A particle in a polyomino of 13 squares with two partitions

· A B C D
E F G H I
J K L M ·

A to M are unit squares. Walls of zero thickness stand between F and K and between K and L. Bound the lowest eigenvalue λ of the continuum −∇² in the lettered region, with ψ = 0 on its walls. Is the five-point finite-difference eigenvalue a bound here?

Bounds are rounded outwards (lower ones down, upper ones up). Gaps and percentages come from the printed bounds.

Enlarging the region lowers λ, so the enclosing 5×3 box gives λ ≥ π²(1/25 + 1/9) ≥ 1.491. Rounding it into a disc of the same area 13 also lowers it (Faber–Krahn), so λ ≥ 2.4048²π/13 ≥ 1.397. Along a wall-to-wall chord of length ℓ, the kinetic energy is at least π²/ℓ² per unit probability. Summed over the axis-parallel chords through a point, 1/ℓ² is 1/25 + 1/9 = 34/225 in G and H; 1/16 + 1/9 = 25/144 in B and C; 1/25 + 1/4 = 29/100 in E, F and I; 1/16 + 1/4 = 5/16 in A and D; 1/9 + 1/4 = 13/36 in L and M; 1/4 + 1/4 = 1/2 in J; and no less in K. So λ ≥ 34π²/225 ≥ 1.491.

The inscribed 4×2 rectangle ABCDFGHI gives λ ≤ 5π²/16 ≤ 3.085. A better trial state mixes the normalized ground states of two rectangles, each extended by zero: u₁ on ABCDFGHI (4×2, level 3.085) and u₂ on BCGHLM (2×3, level 3.565). Where they overlap, (∫uᵢuⱼ, ∫∇uᵢ·∇uⱼ) is (0.687, 1.18) for u₁u₂. These are rounded to the safe side, and ψ = 10u₁ + 7u₂ has ∫ψ² ≥ 245.18 and ∫|∇ψ|² ≤ 648.385, so λ ≤ 2.645.

Hersch's method gives each shared edge its own number p, and adds p∫ψ² over that edge to the energy on one side and −p∫ψ² on the other, which changes nothing in total. Each square then separates into intervals with these Robin coefficients at their ends (∞ at walls), and λ is at least the lowest square's level. The table gives each interval's two coefficients and its ground state, with rounded constants and coordinates measured within the square, and adds up the exact levels, each rounded down.

square | x ends: ground state | y ends: ground state | level ≥
A | (∞, −0.65): sin(0.990x) | (−0.57, ∞): sin(1.09(1−y)) | 0.979 + 1.184 = 2.163
B | (0.65, 0.03): cos(0.752x − 0.71) | (−0.41, ∞): sin(1.26(1−y)) | 0.566 + 1.575 = 2.141
C | (−0.03, 0.8): cos(0.767x + 0.039) | (−0.42, ∞): sin(1.25(1−y)) | 0.588 + 1.551 = 2.139
D | (−0.8, ∞): sin(0.759(1−x)) | (−0.41, ∞): sin(1.26(1−y)) | 0.576 + 1.575 = 2.151
E | (∞, −1.87): sinh(1.76x) | (2.01, ∞): sin(2.29(1−y)) | −3.109 + 5.248 = 2.139
F | (1.87, −1.21): sinh(1.15x + 0.72) | (∞, 0.57): sin(1.87y) | −1.333 + 3.486 = 2.153
G | (1.21, 0.02): cos(0.935x − 0.91) | (1.11, 0.41): cos(1.13y − 0.78) | 0.873 + 1.269 = 2.142
H | (−0.02, 1.33): cos(0.936x + 0.021) | (1.09, 0.42): cos(1.13y − 0.77) | 0.876 + 1.268 = 2.144
I | (−1.33, ∞): sinh(1.03(1−x)) | (∞, 0.41): sin(1.80y) | −1.058 + 3.223 = 2.165
J | (∞, 2.8): sin(2.43x) | (∞, −2.01): sinh(1.93y) | 5.892 − 3.712 = 2.180
K | (−2.8, ∞): sinh(2.78(1−x)) | (∞, ∞): sin(πy) | −7.720 + 9.869 = 2.149
L | (∞, 0.02): sin(1.58x) | (∞, −1.11): sinh(0.581y) | 2.507 − 0.338 = 2.169
M | (−0.02, ∞): sin(1.56(1−x)) | (∞, −1.09): sinh(0.524y) | 2.427 − 0.275 = 2.152

Hence λ ≥ 2.139, set by C and E. Subdividing tightens this. Each row below uses the optimal p on its grid for the lower bound, and Rayleigh–Ritz with piecewise biquadratic functions for the upper one. Graded parts grow as 1:3:5:… from both ends.

parts per side | numbers p | functions | lower | upper | gap/upper | time
1 | 16 | 33 | 2.146 | 2.310 | 7.1% | 8 ms
2 equal | 84 | 169 | 2.205 | 2.290 | 3.7% | 20 ms
4 equal | 376 | 753 | 2.243 | 2.283 | 1.8% | 40 ms
8 equal | 1584 | 3169 | 2.262 | 2.281 | 0.83% | 0.2 s
8 graded | 1584 | 3169 | 2.2695 | 2.2787 | 0.40% | 0.1 s
16 graded | 6496 | 12993 | 2.2757 | 2.2784 | 0.12% | 0.8 s

The certificate's 2.139 closes 82% of the gap between the chords' 1.491 and the upper bound 2.2784.

On a box, the five-point Laplacian always underestimates λ. On this region it gives, in floating point:

spacing | inner points | eigenvalue | verdict
1/2 | 33 | 2.3307 | too high
1/3 | 88 | 2.3199 | too high
1/4 | 169 | 2.3106 | too high
1/6 | 409 | 2.2996 | too high
1/8 | 753 | 2.2937 | too high
1/12 | 1753 | 2.2879 | too high
1/16 | 3169 | 2.2850 | too high
1/24 | 7249 | 2.2824 | too high

So it is not a lower bound here.